When does the tail 1/r⁵ + 1/r⁶ outside a hard core first bind in the d wave? Pointwise and averaged bounds

Take H = −∇² − g v(r) (ħ = 1, mass ½) in the continuum in three dimensions, with v(r) = 1/r⁵ + 1/r⁶ outside a hard core at r = 1, where the wavefunction vanishes. Bound states with ℓ = 2 appear at g = g₁, g₂, …. Write the radial function at zero energy as f/r³, and bound g₁ by iterating from f₀ = 1. Compare the start 1 − 1/r⁴, and the case of ℓ = 3.

Bounds are rounded outwards (lower ones down, upper ones up), and Temple's parameter ρ is rounded down. Errors and gaps come from the printed numbers.

Let h = Gf be the bounded solution of −h″ + 4h′/r = v f with h(1) = 0. G has a positive kernel and eigenvalues 1/gⱼ, so g₁ lies between the extremes of f/Gf for any positive f (Collatz–Wielandt). Put fₙ₊₁ = Gfₙ.

v f₀ = 1/r⁵ + 1/r⁶
f₁ = 5/72 − 1/(24r³) − 1/(36r⁴)
f₀/f₁ has its minimum 1/(5/72) = 72/5 = 14.4 at r = ∞, and diverges at r = 1. Indeed f₀ − (72/5)f₁ = z³(3 + 2z)/5 ≥ 0, with z = 1/r.
v f₁ = 5/(72r⁵) + 5/(72r⁶) − 1/(24r⁸) − 5/(72r⁹) − 1/(36r¹⁰)
f₂ = 16073/5189184 − 5/(1728r³) − 5/(2592r⁴) + 1/(1584r⁶) + 5/(6048r⁷) + 1/(3744r⁸)
f₁/f₂ has its minimum (5/72)/(16073/5189184) = 360360/16073 ≈ 22.420 at r = ∞, and has its maximum, from the slopes, (17/72)/(3473/741312) = 175032/3473 ≈ 50.398 at r = 1. Indeed f₁ − (360360/16073)f₂ = z³(1 − z)(4476 + 7460z + 7460z² + 4730z³ + 1155z⁴)/192876 ≥ 0, with z = 1/r. Then f₃ and f₄ are found in the same way, but not written out.

G is symmetric, so aᵢ₊ⱼ = ∫₁^∞ v fᵢ fⱼ dr/r⁴ depends only on i + j, and each aₖ/aₖ₊₁ is a Rayleigh quotient above g₁.
a₀ = 1/8 + 1/9 = 17/72 ≈ 0.2361111
a₁ = 5/576 + 5/648 − 1/264 − 5/864 − 1/468 = 3473/741312 ≈ 0.004684937, a₀/a₁ = 175032/3473 ≈ 50.39793
a₂ ≈ 0.00014439200, a₁/a₂ = 148783320/4585573 ≈ 32.44596
a₃ ≈ 4.8093704×10⁻⁶, a₂/a₃ ≈ 30.02306
a₄ ≈ 1.6354085×10⁻⁷, a₃/a₄ ≈ 29.40776

Temple's inequality needs a number ρ ≤ g₂. Here Tr G = ∫₁^∞ r v (1 − 1/r⁵) dr/5 = 5/72 ≈ 0.069444, so g₁ ≤ a₁/a₂ ≤ 32.45 gives g₂ ≥ 1/(5/72 − 1/32.45) ≥ 25.8, which is no use, being below g₁. Likewise Tr G² = 7121/5189184 ≈ 0.0013723 gives g₂ ≥ 48.6. With ρ = 48.6, g₁ ≥ (ρaₖ₊₁ − aₖ)/(ρaₖ₊₂ − aₖ₊₁) if the numerator is positive, and k = 2 gives about 0.0000893434/(3.13871×10⁻⁶). The row for fₙ gives the extremes of fₙ₋₁/fₙ, and then Temple's lower and Rayleigh's upper bound from the unrounded moments up to a₂ₙ, each pair with its relative gap.

iterate | least ratio | greatest | gap/g₁ | Temple | Rayleigh | gap/g₁
f₁ | 14.4 | none | open | none | 32.5 | open
f₂ | 22.4 | 50.4 | 96% | 28.46 | 29.41 | 3.3%
f₃ | 26.3 | 32.5 | 21% | 29.075 | 29.165 | 0.31%
f₄ | 28.0 | 30.03 | 7.0% | 29.1286 | 29.1384 | 0.034%

A validated node count gives 29.13503 < g₁ < 29.13504, and g₂ ≈ 86.18. Measured from the middle of that interval, the last step divided the least ratio's error by 2.5 and Rayleigh's by 8.9. Knowing g₂ ≥ 86.1 would raise Temple's bound at f₂ to 29.088, and cut its error from 2.3% to 0.16%.

Starting instead from f₀ = 1 − 1/r⁴:
v f₀ = 1/r⁵ + 1/r⁶ − 1/r⁹ − 1/r¹⁰
f₁ = 157/3276 − 1/(24r³) − 1/(36r⁴) + 1/(84r⁷) + 1/(104r⁸)
f₀/f₁ has its minimum 1/(157/3276) = 3276/157 ≈ 20.866 at r = ∞, and has its maximum, from the slopes, 4/(71/936) = 3744/71 ≈ 52.732 at r = 1. Indeed f₀ − (3276/157)f₁ = 3z³(1 − z)(91 + 47z + 47z² + 47z³ + 21z⁴)/314 ≥ 0, with z = 1/r. Then f₂ is found in the same way, but not written out.
a₀ = 1/8 + 1/9 − 1/6 − 2/13 + 1/16 + 1/17 = 1175/31824 ≈ 0.03692182
a₁ ≈ 0.0012194794, a₀/a₁ ≈ 30.27671
a₂ ≈ 0.000041355476, a₁/a₂ ≈ 29.48774
So a₁/a₂ gives g₁ ≤ 29.49, an error of 1.2% instead of 12%, and f₁/f₂ lies between 25.8 and 32.9, a gap of 24% instead of 96%.

For ℓ = 3, the radial function is f/r⁴, −h″ + 6h′/r = v f with h(1) = 0, and aᵢ₊ⱼ = ∫₁^∞ v fᵢ fⱼ dr/r⁶. From f₀ = 1:
v f₀ = 1/r⁵ + 1/r⁶
f₁ = 37/660 − 1/(30r³) − 1/(44r⁴)
f₀/f₁ has its minimum 1/(37/660) = 660/37 ≈ 17.838 at r = ∞, and diverges at r = 1. Indeed f₀ − (660/37)f₁ = z³(22 + 15z)/37 ≥ 0, with z = 1/r.
v f₁ = 37/(660r⁵) + 37/(660r⁶) − 1/(30r⁸) − 37/(660r⁹) − 1/(44r¹⁰)
f₂ = 1084381/554954400 − 37/(19800r³) − 37/(29040r⁴) + 1/(2340r⁶) + 37/(64680r⁷) + 1/(5280r⁸)
f₁/f₂ has its minimum (37/660)/(1084381/554954400) = 31111080/1084381 ≈ 28.690 at r = ∞, and has its maximum, from the slopes, (21/110)/(8651/3303300) = 630630/8651 ≈ 72.897 at r = 1. Indeed f₁ − (31111080/1084381)f₂ = z³(1 − z)(263890 + 443815z + 443815z² + 284271z³ + 70707z⁴)/13012572 ≥ 0, with z = 1/r.
a₀ = 1/10 + 1/11 = 21/110 ≈ 0.1909091
a₁ = 37/6600 + 37/7260 − 1/390 − 37/9240 − 1/660 = 8651/3303300 ≈ 0.002618896, a₀/a₁ = 630630/8651 ≈ 72.89677
a₂ ≈ 0.000057633694, a₁/a₂ ≈ 45.44037
a₃ ≈ 1.3890264×10⁻⁶, a₂/a₃ ≈ 41.49215
a₄ ≈ 3.4376871×10⁻⁸, a₃/a₄ ≈ 40.40584
Tr G² = 2949/3853850 ≈ 0.00076521 and g₁ ≤ a₁/a₂ ≤ 45.45 allow ρ = 59.6. Temple's quotient at f₂ is about 0.0000251523/(6.59835×10⁻⁷), so the moments give 38.1 ≤ g₁ ≤ 40.41, while f₁/f₂ lies between 28.6 and 72.9. These gaps are 5.8% and 111% of the node count's g₁ ≈ 39.85.